He⁺ in a spherical cavity with a screening cloud: local-energy bounds

In atomic units, H = −½∇² − 2/r + 0.5 − (1/54)r² acts in the 3D continuum region r < 3, with ψ = 0 at r = 3. The terms after the first two are the potential of a uniform cloud of charge −1 that fills the ball. Bound E, the lowest level with ℓ = 0, from both sides. Levels are counted within that sector.

Bounds, including intermediate ones, are rounded outwards (lower ones down, upper ones up). Gaps and shortfalls come from the printed numbers.

The terms 0.5 − (1/54)r² are at least 1/3. Removing the wall at r = 3 lowers every level, to the Coulomb level n = 1, so E ≥ −2²/(2·1²) + 1/3 ≥ −1.667. The tangent 2/r ≤ (1/8)/r² + 8 turns the empty cavity's Bessel order 1/2 into 0. That function's first positive zero exceeds 2.404, so E ≥ 2.404²/18 − 8 + 1/3 ≥ −7.346.

Put r = 3x and write the radial function as f(x). On 0 < x < 1,
  Hf = [−x f″ − 2f′ − (12 − 9x + 3x³)f]/(18x).
The boundary condition is f(1) = 0. If f > 0 inside, E lies between the extremes of the local energy e = Hf/f (Barta). For e to stay finite, f needs f′(0) = −6f(0) (the cusp) and f″(1) = −2f′(1).

For f = a₀ + a₁x + a₂x² + a₃x³ that means 6a₀ + a₁ = 0, a₀ + a₁ + a₂ + a₃ = 0 and a₁ + 3a₂ + 6a₃ = 0, so f = 1 − 6x + 8x² − 3x³ = (1 − x)(1 − 5x + 3x²). It has a zero between 0 and 1/2, since f(1/2) = −3/8, and gives no bound.

Degree 7 allows:
  f = (1 − x)(33 − 165x + 402x² − 570x³ + 477x⁴ − 218x⁵ + 42x⁶) = 33 − 198x + 567x² − 972x³ + 1047x⁴ − 695x⁵ + 260x⁶ − 42x⁷,
  f′ = −198 + 1134x − 2916x² + 4188x³ − 3475x⁴ + 1560x⁵ − 294x⁶,
  f″ = 1134 − 5832x + 12564x² − 13900x³ + 7800x⁴ − 1764x⁵,
  18x·Hf = −729x + 3078x² − 4272x³ + 132x⁴ + 5142x⁵ − 4107x⁶ − 297x⁷ + 1707x⁸ − 780x⁹ + 126x¹⁰,
  e = (−243 + 783x − 641x² − 597x³ + 1117x⁴ − 252x⁵ − 351x⁶ + 218x⁷ − 42x⁸)/(198 − 990x + 2412x² − 3420x³ + 2862x⁴ − 1308x⁵ + 252x⁶).
Expand both polynomials in x^j(1 − x)^(8 − j):
j | numerator | denominator | ratio
0 | −243 | 198 | −1.23
1 | −1161 | 594 | −1.95
2 | −1964 | 1026 | −1.91
3 | −1608 | 1350 | −1.19
4 | −1088 | 1152 | −0.94
5 | −777 | 618 | −1.26
6 | −351 | 234 | −1.50
7 | −66 | 54 | −1.22
8 | −8 | 6 | −1.33
The denominators are positive, so f has no other zero and e is a weighted mean of the ratios. Rows 1 and 4, rounded outwards, prove −1.96 ≤ E ≤ −0.94. Subdivision sharpens that to −1.61 ≤ E ≤ −1.22, with e least near x = 0.28.

Degree 9 does better:
  f = (1 − x)(77 − 385x + 995x² − 1696x³ + 2042x⁴ − 1729x⁵ + 978x⁶ − 330x⁷ + 50x⁸) = 77 − 462x + 1380x² − 2691x³ + 3738x⁴ − 3771x⁵ + 2707x⁶ − 1308x⁷ + 380x⁸ − 50x⁹,
  f′ = −462 + 2760x − 8073x² + 14952x³ − 18855x⁴ + 16242x⁵ − 9156x⁶ + 3040x⁷ − 450x⁸,
  f″ = 2760 − 16146x + 44856x² − 75420x³ + 81210x⁴ − 54936x⁵ + 21280x⁶ − 3600x⁷,
  18x·Hf = −2043x + 11574x² − 30279x³ + 45441x⁴ − 38940x⁵ + 14898x⁶ + 1485x⁷ − 519x⁸ − 4101x⁹ + 3474x¹⁰ − 1140x¹¹ + 150x¹²,
  e = (−681 + 3177x − 6916x² + 8231x³ − 4749x⁴ + 217x⁵ + 712x⁶ + 539x⁷ − 828x⁸ + 330x⁹ − 50x¹⁰)/(462 − 2310x + 5970x² − 10176x³ + 12252x⁴ − 10374x⁵ + 5868x⁶ − 1980x⁷ + 300x⁸).
Expand both polynomials in x^j(1 − x)^(10 − j):
j | numerator | denominator | ratio
0 | −681 | 462 | −1.474
1 | −3633 | 2310 | −1.573
2 | −8968 | 5970 | −1.502
3 | −14445 | 9864 | −1.464
4 | −16922 | 11160 | −1.516
5 | −14032 | 9126 | −1.538
6 | −8181 | 5478 | −1.493
7 | −3486 | 2352 | −1.482
8 | −1074 | 702 | −1.530
9 | −198 | 132 | −1.500
10 | −18 | 12 | −1.500
Rows 1 and 3 prove −1.573 ≤ E ≤ −1.464. Subdivision sharpens that to −1.517 ≤ E ≤ −1.474, with e least near x = 0.20.

The next level in the sector is Δ ≈ 2.00 higher. Polynomials fitted to flatten e about a numerical solution's energy, checked exactly, give:
degree | lower | upper | gap/Δ | seconds
5 | −2.6 | 0.5 | 1.6 | 0.009
7 | −1.60 | −1.37 | 0.12 | 0.01
9 | −1.5146 | −1.5063 | 0.0042 | 0.02
11 | −1.51069 | −1.51049 | 1.0e-4 | 0.02
14 | −1.51059281 | −1.51059253 | 1.4e-7 | 0.03

At E ≈ −1.5106 the eigenfunction's series begins 1 − 6x + 18.0x² − 36.1x³ + 54.2x⁴ − 64.6x⁵, and f/77 begins 1 − 6x + 17.9x² − 34.9x³ + 48.5x⁴ − 49.0x⁵. The printed f of degree 9 has ⟨r⟩ ≈ 0.7468, against 0.7463 for the eigenfunction (both uncertified). Its bounds are 0.022 Δ apart, while its mean energy is only 1.3e-6 Δ above E (from unrounded values). The comparison bounds fall short of the best upper bound by 0.078 Δ (free atom) and 2.9 Δ (inverse-square tangent).

The sector's lowest level of H + g/r is concave in g, with slope ⟨1/r⟩. Local-energy bounds put it above −1.3155 at g = 0.1, above −1.7155 at g = −0.1 and below −1.5105 at g = 0. The two chords give 1.95 ≤ ⟨1/r⟩ ≤ 2.05.